A donor with mass ratio 2, odd in z: a short moment bootstrap, with its complete proof

An electron moves at distance r from a charge 1 fixed at the origin, and at distance ρ from the z axis. Its mass is 2 along z and 1 across, so throughout, the z terms of ∇² and of products of gradients are divided by 2. E is the lowest level with angular momentum 0 about the z axis that is odd in z. In the crystal's effective atomic units
  H = −∇²/2 + V, with V = −1/r.
A large variational calculation gives a computed E, which guides the searches but is not used in the proofs. The task is to bound E from both sides without a basis set, by a proof that can be checked by hand.

The configurations are 0 ≤ ρ ≤ r. The lowest state is unique and has no nodes beyond those that its symmetry forces, so it is χ times a function of r and ρ, where χ = z. As ∇²χ = 0, ∇²(χf) = χΔf, where Δf = ∇²f + 2∇χ·∇f/χ. Then
  |∇r|² = 1/2 + ρ²/(2r²), |∇ρ|² = 1, ∇r·∇ρ = ρ/r, Δr = 3/r − ρ²/(2r³), Δρ = 1/ρ.

Let ψ be the lowest state, ⟨X⟩ the mean of X with weight |ψ|², and g = ∇ ln(ψ/χ). For any function f, ⟨f(H − E)⟩ = 0, which after integrating by parts reads
  ⟨f|g|²/2 + f(V − E) − Δf/4⟩ = 0.
For any vector field Y, integrating by parts gives
  ⟨Y·g + div Y/2⟩ = 0,
where div includes the weight |χ|², so that div(h∇v) = ∇h·∇v + hΔv. Here Y and ∇f must stay bounded near the charges, have no jumps, and grow at most like a power, so that no boundary term is left. The bootstrap keeps a few of these identities, forgets that they come from a wave function, and allows any probability distribution of the configuration and of g that satisfies them. The bound is the lowest energy of any allowed distribution. An identity that this distribution already satisfies can't improve it alone. One that it violates may not either, if other distributions tie with it. To prove a bound, add the identities with multipliers, so that f and Y become sums, and κ multiplies the virial theorem, ⟨|g|²/2 − V′/2⟩ = 0, where V′ is the derivative of V with respect to a dilation, which multiplies each term by its degree in length. Completing the square in g gives
  ⟨f(V − E) − κV′/2 − Δf/4 + div Y/2 − |Y|²/(2(f + κ))⟩ ≤ 0, provided that f ≥ 0 and f + κ ≥ 0.
So if the function in these brackets is nowhere negative with E₀ in place of E, then (E − E₀)⟨f⟩ ≥ 0, and E ≥ E₀. “Proved” means that this was verified rigorously for all configurations by Bernstein subdivision. Proved bounds are rounded outwards, the window comes from the printed bounds, and its percentage is rounded up. Limits are for ε → 0⁺, and a vanishing probability can still add to a mean that is large there. The distributions are rounded, so they meet even the kept identities only to within about 3% of their terms.

Each round scans a list of 11 simple identities for single additions, taking each f with its matching Y. It also looks for groups, by adding all the identities up to some degree and, if they gain, dropping the least useful in turn. It sets aside additions that gain too little, are numerically doubtful, or would bring more than 6 new identities or 9 in all. Of the rest it keeps the one with the largest estimate of ln(old gap/new gap)/(n + 1), even if another has a better bound. Here n is the number of identities added, and the gap is to the computed E. Any other additions shown are picked afterwards, and only if their bounds are worse and don't nearly tie. The tests on the distributions also come afterwards, and play no part in the choice.

Start with (1) and (2):
  (1) f = 1: ⟨|g|²⟩/2 − ⟨1/r⟩ − E = 0.
  (2) Y = ∇r: ⟨∇r·g⟩ + 3⟨1/r⟩/2 − ⟨ρ²/r³⟩/4 = 0.
With f = 1 and Y = 0.8∇r, E ≥ −0.32 is proved.
The allowed distribution with the lowest energy is about this one (computed), which no wave function has:
  probability 1 at r = 5, ρ = 5 (perpendicular to the axis), with g = −0.8∇r
  probability 0.44ε at r = ε, ρ = ε (at the origin, perpendicular to the axis), with g = −0.8∇r

Round 1. Some of the candidate identities, tested on this distribution with E = −0.32:
  (3) f = r: ⟨r|g|²⟩/2 − 3⟨1/r⟩/4 + ⟨ρ²/r³⟩/8 − 1 − E⟨r⟩ = 0.
    Here the left side is 1.60 − 0.48 + 0.08 − 1.00 + 1.60 ≈ 1.80.
  (4) Y = r∇r: ⟨r∇r·g⟩ + 7/4 = 0.
    Here the left side is −4.00 + 1.75 ≈ −2.25.
  (5) f = r²: ⟨r²|g|²⟩/2 − 7/4 − ⟨r⟩ − E⟨r²⟩ = 0.
    Here the left side is 8.00 − 1.75 − 5.00 + 8.00 ≈ 9.25.
  (6) Y = r²∇r: ⟨r²∇r·g⟩ + 2⟨r⟩ + ⟨ρ²/r⟩/4 = 0.
    Here the left side is −20.0 + 10.0 + 1.3 ≈ −8.7.
  (7) Y = ρ∇ρ: ⟨ρ∇ρ·g⟩ + 1 = 0.
    Here the left side is −4.00 + 1.00 ≈ −3.00.
  (8) The virial theorem, from ⟨[H, G]⟩ = 0 for the generator G of dilations: ⟨|g|²⟩/2 − ⟨1/r⟩/2 = 0.
    Here the left side is 0.320 − 0.320 ≈ 0.000.
  (9) f = ρ²: ⟨ρ²|g|²⟩/2 − 1 − ⟨ρ²/r⟩ − E⟨ρ²⟩ = 0.
    Here the left side is 8.00 − 1.00 − 5.00 + 8.00 ≈ 10.00.
  (10) Y = ρ²∇r: ⟨ρ²∇r·g⟩ + 5⟨ρ²/r⟩/2 − ⟨ρ⁴/r³⟩/4 = 0.
    Here the left side is −20.0 + 12.5 − 1.3 ≈ −8.8.
Adding identities to those kept so far would give (computed):
  (5) and (6): no gain (meaning under about 1% of what is left to gain)
  (3), (4) and (7): E ≥ −0.242
  (8): no gain
  (9) and (10): E ≥ −0.308
Keep (3), (4) and (7). Leaving one of them out would give, for example (computed):
  (3) and (4) alone: no gain
  (3) and (7) alone: no gain
With f = 1 + 3.1r and Y = (3.3 + 3r)∇r − 1.4ρ∇ρ, E ≥ −0.244 is proved.
The allowed distribution with the lowest energy is about this one (computed), which no wave function has:
  probability 0.85 at r = 1.04, ρ = 1.04 (perpendicular to the axis), with g = −1.52∇r + 0.34∇ρ
  probability 0.15 at r = 9.3, ρ = 0 (along the axis), with g = −1.05∇r

Round 2. Some of the candidate identities, tested on this distribution with E = −0.244:
  (9) as above.
    Here the left side is 0.64 − 1.00 − 0.88 + 0.22 ≈ −1.02.
  (10) as above.
    Here the left side is −1.08 + 2.21 − 0.22 ≈ 0.91.
  (5) as above.
    Here the left side is 4.22 − 1.75 − 2.28 + 3.39 ≈ 3.58.
  (6) as above.
    Here the left side is −7.90 + 4.56 + 0.22 ≈ −3.12.
Adding identities to those kept so far would give (computed):
  (9) and (10): no gain
  (5) and (6): E ≥ −0.215
Keep (5) and (6). Leaving one of them out would give, for example (computed):
  (5) alone: E ≥ −0.222
With none left out, the optimum is near f = 1 + 0.724r + 0.226r² and Y = (1.16 + 1.24r + 0.147r²)∇r − 0.586ρ∇ρ.
The search goes on, and adds identities in one more round. A short proof is then sought for each round in turn, from the last back, and this is the latest round that gives one. The best bound proved along the way, by Bernstein subdivision, is E ≥ −0.211, with f = 1 + 0.7r + 0.05r² and Y = (1.18 + r − 0.03r²)∇r + (0.06rρ − 0.562ρ)∇ρ.

For a short proof, settle for E₀ = −0.22. Try larger and larger scales for the multipliers, rounding them to whole numbers one at a time and optimizing the rest again. The shortest proof found has f = 30 + 34r + 8r² and Y = (42 + 52r + 5r²)∇r − 23ρ∇ρ. Then
  Δf = 102/r − 17ρ²/r³ + 56
  div Y = 126/r − 21ρ²/r³ + 136 + 20r + 5ρ²/(2r)
  |Y|² = (42 + 52r + 5r²)²/2 + ρ²(42 + 52r + 5r²)²/(2r²) − 46ρ²(42 + 52r + 5r²)/r + 529ρ²
  U = f(V − E₀) − Δf/4 + div Y/2 = 7.5/r − 6.25ρ²/r³ + 26.6 + 9.48r + 1.25ρ²/r + 1.76r²
No term of f is negative, so it remains to show that 2fU ≥ |Y|². Multiply by D = 50r³, which is positive:
  2DU = 750r² − 625ρ² + 2660r³ + 948r⁴ + 125r²ρ² + 176r⁵
  D|Y|² = 44100r³ + 44100rρ² + 109200r⁴ + 12600r²ρ² + 78100r⁵ − 15050r³ρ² + 13000r⁶ + 1500r⁴ρ² + 625r⁷ + 625r⁵ρ²
  N = D(2fU − |Y|²) = 22500r² − 18750ρ² + 61200r³ − 65350rρ² + 15680r⁴ − 13850r²ρ² − 19308r⁵ + 19300r³ρ² + 568r⁶ − 500r⁴ρ² + 783r⁷ − 625r⁵ρ²
N/(Df²) is lowest near r = 1.5, ρ = 1.5, so try simple squares, including some that are small there, along with factors that can't be negative in any configuration, and choose among them by linear programming:
  N = 700r(9 − r²)²(r² − ρ²) + 20r²(14 + r)(7 − 2r)²(r² − ρ²) + 10r²(3 − 2r)²(40 + ρ²) + 10(1875 + 865r + 22r² + 4r³)(r² − ρ²) + 150r² + 650r³ + 140r⁴ + 112r⁵ + 8r⁶ + 20r⁴ρ² + 3r⁷ + 155r⁵ρ²
In the final forms, every term is a product of squares and of factors that are nonnegative in the allowed ranges, so N ≥ 0 everywhere, and E ≥ −0.22.

For an upper bound, try ψ = χP exp(−S), with S = αr and P a polynomial. With the parameters optimized (computed), a constant polynomial gives −0.1786.
For one more term in it, eight candidates are tried. The best, and a few of those that do clearly worse, would give:
  ρ²: −0.1847
  r²: −0.1786
  r: −0.1786
  ρ⁴: −0.1798
Keep ρ².

Take S = 5r/6 and P = 18 + ρ². By the variational principle E ≤ ⟨WP² + |∇P|²/2⟩/⟨P²⟩, where ⟨X⟩ is now the mean of X with weight |χ|² exp(−2S). Here
  W = V + ΔS/2 − |∇S|²/2 = 1/(4r) − 5ρ²/(24r³) − 25/144 − 25ρ²/(144r²)
  P² = 324 + 36ρ² + ρ⁴
  |∇P|²/2 = 2ρ²
Averaged over directions with weight |χ|², ρ² → 2r²/5, ρ⁴ → 8r⁴/35 and ρ⁶ → 16r⁶/105. The radial integral has the weight r⁴, with r from 0 to ∞. Every integrand is then a polynomial times an exponential, and ∫rⁿ exp(−kr) = n!/kⁿ⁺¹. This gives ⟨1/r⟩ = 5/12, ⟨ρ²/r³⟩ = 1/6, ⟨ρ²/r²⟩ = 2/5, ⟨ρ²/r⟩ = 6/5, ⟨ρ⁴/r³⟩ = 24/35, ⟨ρ⁴/r²⟩ = 432/175, ⟨ρ²⟩ = 108/25, ⟨ρ⁴/r⟩ = 1296/125, ⟨ρ⁶/r³⟩ = 864/125, ⟨ρ⁶/r²⟩ ≈ 33.18 and ⟨ρ⁴⟩ ≈ 49.77.
With the exact means, ⟨P²⟩ ≈ 529.29 and ⟨WP² + |∇P|²/2⟩ ≈ −97.629, which proves E ≤ −0.1844.

Together, −0.22 ≤ E ≤ −0.1844, a window of 0.0356. The continuum for this symmetry starts at 0, so the state is bound, and the window is at most 20% of its binding energy.